Error bounds on the occupation of 2a₂″ in nitrate

Nitrate, NO₃⁻, is trigonal planar, in the yz plane with one bond along z. It has N–O = 1.25 Å. Ĥ is the Coulomb Hamiltonian of 24 electrons (8 more are frozen) in 14 orbitals: 3a₁′² 2e′⁴ 4a₁′² 1a₂″² 3e′⁴ 4e′⁴ 1e″⁴ 1a₂′² of Hartree–Fock (RHF) in aug-cc-pVDZ, and the lowest 2 of the 4 virtual combinations closest to the STO-3G space. Its rounded integrals define a finite-basis problem, not the continuum one. Energies are in mEh, with totals counted from E(RHF) = −278.975 Eh. The Fock levels are 3a₁′ −1409 (54% on O), 2e′ −1151 (71% on O), 4a₁′ −643 (86% on O), 1a₂″ −517 (51% on N), 3e′ −516 (78% on O), 4e′ −296 (99% on O), 1e″ −243 (100% on O), 1a₂′ −227 (100% on O), 2a₂″ 399 (51% on O) and 5a₁′ 770 (60% on O). Percentages are uncertified weights of orbitals on sets of like atoms and, below, of vectors in excitations i → a of the RHF determinant (only the largest are listed).

ψ is the lowest of 861 ¹A₁ states (in C₂v), and A is the occupation of 2a₂″, the number of electrons in that orbital. Operators are projected on these states. Enclose ⟨A⟩ in ψ from the means E, a and standard deviations σ, Δ of Ĥ, A in trial states φ: the normalized Møller–Plesset wavefunctions through a given order. A sharp floor under the second level may be used. Bounds are rounded outwards. Widths are taken from the printed bounds; other table entries, intermediate steps and diagnostics use unrounded values.

As an exception, ratios quoted in the text come from the printed numbers. Bounds on sin θ are rounded up, and the worst-case cos θ down.

The one-electron matrix of A has the rounded eigenvalues 0 (×13), 1. Filling the unrounded ones from either end with 12 pairs gives A₋ = 0 ≤ A ≤ A₊ = 2. The determinant is an eigenstate of A, with Δ = 0, and its σ² = 346² is 15% 1e″² → 2a₂″², 11% 3e′ 1e″ → 2a₂″ 5a₁′ and 11% 3a₁′ 1a₂″ → 2a₂″ 5a₁′. The second ¹A₁ level (83% 1e″ → 2a₂″), rounded down, is β = 266. A verified Cholesky factorization of Ĥ − β plus a rank-one term proves that only ψ lies below it (this step needs the whole matrix, and is not timed below).

Write ψ = φ cos θ + χ sin θ, with χ ⊥ φ. Any admixture of levels above β adds to the spread of φ's energy, so (Temple, Eckart) tan θ ≤ σ/(β − E), which for order 1 is 112.8/(266 + 62.6): at worst, sin θ = 0.325 and cos θ = 0.9457. If B ⪰ 0 has mean b in φ, Cauchy–Schwarz gives ⟨B⟩ ≥ ⟨ψ|B|φ⟩²/b ≥ (b cos θ − Δ sin θ)²/b for a positive bracket (Weinhold). Here a = 0.042 and Δ = 0.2662. For B = A the bracket is 0.042×0.9457 − 0.2662×0.325 = −0.047, which adds nothing to A₋. For B = 2 − A the bracket is 1.958×0.9457 − 0.2662×0.325 = 1.765, so ⟨A⟩ ≤ 2 − 1.765²/1.958 ≈ 0.41.

The same steps for each trial state, with the milliseconds taken to find it, give:
φ | dimension | ms | E | σ | a | Δ | sin θ ≤ | lower | upper
RHF | 1 | <0.1 | 0.0 | 346 | 0.000 | 0 | 0.794 | A₋ | 1.26
order 1 | 94 | 1 | −62.6 | 113 | 0.042 | 0.266 | 0.325 | A₋ | 0.41
order 2 | 861 | 2 | −68.9 | 38.1 | 0.056 | 0.304 | 0.113 | A₋ | 0.15
order 3 | 861 | 2 | −69.7 | 15.4 | 0.065 | 0.326 | 0.0458 | 0.038 | 0.099
order 4 | 861 | 2 | −69.9 | 6.28 | 0.068 | 0.333 | 0.0187 | 0.055 | 0.081
order 6 | 861 | 3 | −69.9 | 1.08 | 0.0695 | 0.337 | 0.00322 | 0.0673 | 0.0717
order 8 | 861 | 4 | −69.9 | 0.184 | 0.06970 | 0.337 | 0.000548 | 0.06932 | 0.07007

The width at order 8 is 1.1% of 0.0697, the distance from RHF's 0 to the uncertified true 0.0697.

Diagonalization (uncertified) gives E₀ = −69.90 and ⟨A⟩ = 0.069713, and locates the slack. For some of the trial states, the table compares the bound on sin θ that an exact E₀ would allow with the true value, and then shows what the error χ is made of and how much it changes ⟨A⟩:
φ | E − E₀ | Eckart's √((E − E₀)/(β − E₀)) | true sin θ | χ | cosine of χ and (A − a)φ | linear term, sin 2θ ⟨χ, Aφ⟩ | ⟨A⟩ − a
order 1 | 7.3 | 0.15 | 0.080 | 40% singles | 0.45 | 0.019 | 0.028
order 2 | 0.97 | 0.054 | 0.031 | 44% doubles | 0.66 | 0.012 | 0.014
order 3 | 0.16 | 0.022 | 0.012 | 33% doubles | 0.58 | 0.0047 | 0.0049
order 4 | 0.026 | 0.0089 | 0.0050 | 38% doubles | 0.54 | 0.0018 | 0.0018
order 6 | 0.00076 | 0.0016 | 0.00082 | 42% doubles | 0.37 | 0.00020 | 0.00020

At order 2, the bound on sin θ is 3.6 times the truth: it allows for an error only 336 above E₀, while the root-mean-square excitation is 1240.

With order 8's sin θ ≤ 0.000548, other observables are bounded too:
observable | range | RHF | a | Δ | lower | upper
N–O midpoint density, the density of all electrons halfway between those nuclei, averaged over the 3 such bonds (in a₀⁻³) | [0.141, 0.49] | 0.4851 | 0.483355 | 0.0221 | 0.483330 | 0.483380
quadrupole moment Θ_xx, ½Σq(3x² − r²) over all charges q, about the centre of nuclear charge (in ea₀²) | [−6.6, 13.2] | 5.6243 | 5.3979 | 2.73 | 5.3948 | 5.4009

Varying N–O, with new orbitals, order 8 gives:
N–O | β − E | σ | sin θ ≤ | range | a | Δ | lower | upper
1.10 Å | 480 | 0.0596 | 0.000125 | [0, 2] | 0.04100 | 0.266 | 0.04093 | 0.04107
1.25 Å | 336 | 0.184 | 0.000548 | [0, 2] | 0.06970 | 0.337 | 0.06932 | 0.07007
1.50 Å | 190 | 1.09 | 0.00574 | [0, 2] | 0.1273 | 0.423 | 0.1224 | 0.1322
1.70 Å | 149 | 4.19 | 0.0281 | [0, 2] | 0.122 | 0.387 | 0.101 | 0.146
2.00 Å | 189 | 4.32 | 0.0228 | [0, 2] | 0.049 | 0.283 | 0.037 | 0.064

So ⟨A⟩ rises at each step up to 1.50 Å.